Magnetization steps of spins 1 on a 7-site fragment of the face-centred cubic lattice

All 7 sites have spin s = 1. H = Σ J Sᵢ·Sⱼ over 12 bonds:
J = 1 on 1–2, 1–4, 2–3, 2–4, 2–5, 2–6, 2–7, 3–7, 4–6, 4–7, 5–6, 6–7
Bound the lowest energy E(S) of each total spin. With M the total Sᶻ, which M are provably the ground state's in H − hM?

Bounds on E(S) are rounded outwards (lower ones down, upper ones up). Gaps, steps and percentages come from the printed numbers.

The polarized state has E(7) = 12×1 = 12. A magnon Σ uᵢS⁻ᵢ lowers this by ε if εuᵢ = Σⱼ J sⱼ(uᵢ − uⱼ). Here Σⱼ J sⱼ is 2 on {1,3,5}, 6 on {2} and 4 on {4,6,7}, which leads to ε(ε − 3)(ε − 7)(ε² − 7ε + 9)² = 0. The largest ε is 7. With each spin split into 2s spins 1/2, magnons are bosons whose hard cores and SᶻSᶻ repulsion (J > 0) only raise the energy, so E(7 − k) ≥ 12 − 7k, and ε is the saturation field. A mode with this ε has u = 1 on {1,3…7} and −6 on {2}.

For S = 5, split H − 5.75M into solvable pieces, whose minima add up to a lower bound. S(A) sums the spins on the sites A, and a ⊗ b → c gives the sizes of two spins and of their sum. M′ is a piece's own M:
  S₁·S₄ − 2M′ is least at 1 ⊗ 1 → 1: −1 − 2×1 = −3; likewise S₃·S₇ and S₅·S₆
  0.25 S₂·S(1,3,5) − 0.75M′ is least at 1 ⊗ 3 → 2: 0.25×(−4) − 0.75×2 = −2.5
  0.25 S₂·S(1,3,4,5) − M′ is least at 1 ⊗ 4 → 3: 0.25×(−5) − 1×3 = −4.25; likewise S₂·S(1,3,5,6) and S₂·S(1,3,5,7)
  0.125 S(4,6,7)² − 0.75M′ is least at spin 2: 0.125×6 − 0.75×2 = −0.75
  0.375 S(2,4,6,7)² − 2M′ is least at spin 2: 0.375×6 − 2×2 = −1.75
Bonds in several pieces get their full J: 4×0.25 = 1 on 1–2; 0.75 + 0.25 = 1 on 2–4, 4–6 (and bonds equivalent by symmetry). The pieces' fields total 2 + 3×1 + 0.75 = 5.75 on 1, 2, 3, 5; 2×2 + 1 + 0.75 = 5.75 on 4, 6, 7. Subtract the squares' s(s+1) terms, 3.75. The sum is −3×3 − 2.5 − 3×4.25 − 0.75 − 1.75 − 3.75 = −30.5, so at M = S, E(S) ≥ −30.5 + 5.75S.

A moment bound minimizes ⟨H⟩ requiring only ⟨O†O⟩ ≥ 0 for spin polynomials O of a given degree (at degree 3, scalars and vectors on connected sites), and that S² acts as S(S+1) in the moments used. From degree 2 it also uses two facts about a sector's lowest state: ⟨[H, Sᵢ·Sⱼ×Sₖ]⟩ = 0, and ⟨[O, [H, O]]⟩ ≥ 0 for O = Σ c Sᵢ·Sⱼ. At S = 5 the sizes are 6 (<0.1 s), 56 (<0.1 s) and 228 (0.2 s) moments. Certified bounds on E(S), with the pieces retuned for each S:
S | multiplets | magnons ≥ | pieces ≥ | degree 1 ≥ | degree 2 ≥ | degree 3 ≥ | trial ≤
6 | 6 | 5.000 | 4.380 | −2.587 | 4.999 | 4.999 | 5.000
5 | 21 | −2.000 | −1.750 | −6.204 | −1.001 | −1.001 | −0.999
4 | 49 | −9.000 | −6.000 | −8.857 | −4.392 | −4.305 | −4.302
3 | 84 | −16.000 | −9.334 | −10.578 | −6.829 | −6.714 | −6.616
2 | 105 | −23.000 | −11.334 | −11.428 | −8.337 | −8.138 | −8.028
1 | 91 | −30.000 | −12.000 | −11.511 | −8.952 | −8.717 | −8.551
0 | 36 | −37.000 | −12.000 | −10.658 | −8.834 | −8.538 | −8.468

Relative to the spectrum's width, about 12 + 8.551 = 20.551, the worst gaps to the trial energies are 139% for magnons (at S = 0), 17% for pieces (at S = 0), 37% for degree 1 (at S = 6), 2.0% for degree 2 (at S = 1) and 0.81% for degree 3 (at S = 1).

M = S is lowest wherever its trial energy − hS is below the lower bound − hS′ of every other spin S′. That proves these steps below saturation:
  M = 1 between h = 0 and −8.138 + 8.551 = 0.413
  M = 2 between h = −8.028 + 8.717 = 0.689 and −6.714 + 8.028 = 1.314
  M = 3 between h = −6.616 + 8.138 = 1.522 and −4.305 + 6.616 = 2.311
  M = 4 between h = −4.302 + 6.714 = 2.412 and −1.001 + 4.302 = 3.301
  M = 5 between h = −0.999 + 4.305 = 3.306 and 5 + 0.999 = 5.999
  M = 6 between h = 5 + 1.001 = 6.001 and 12 − 5 = 7
The widest of these, at 5/7 of the full M, spans 38% of the saturation field. With the upper and lower bounds swapped, the same test shows that S = 0 is never lowest at any h ≥ 0.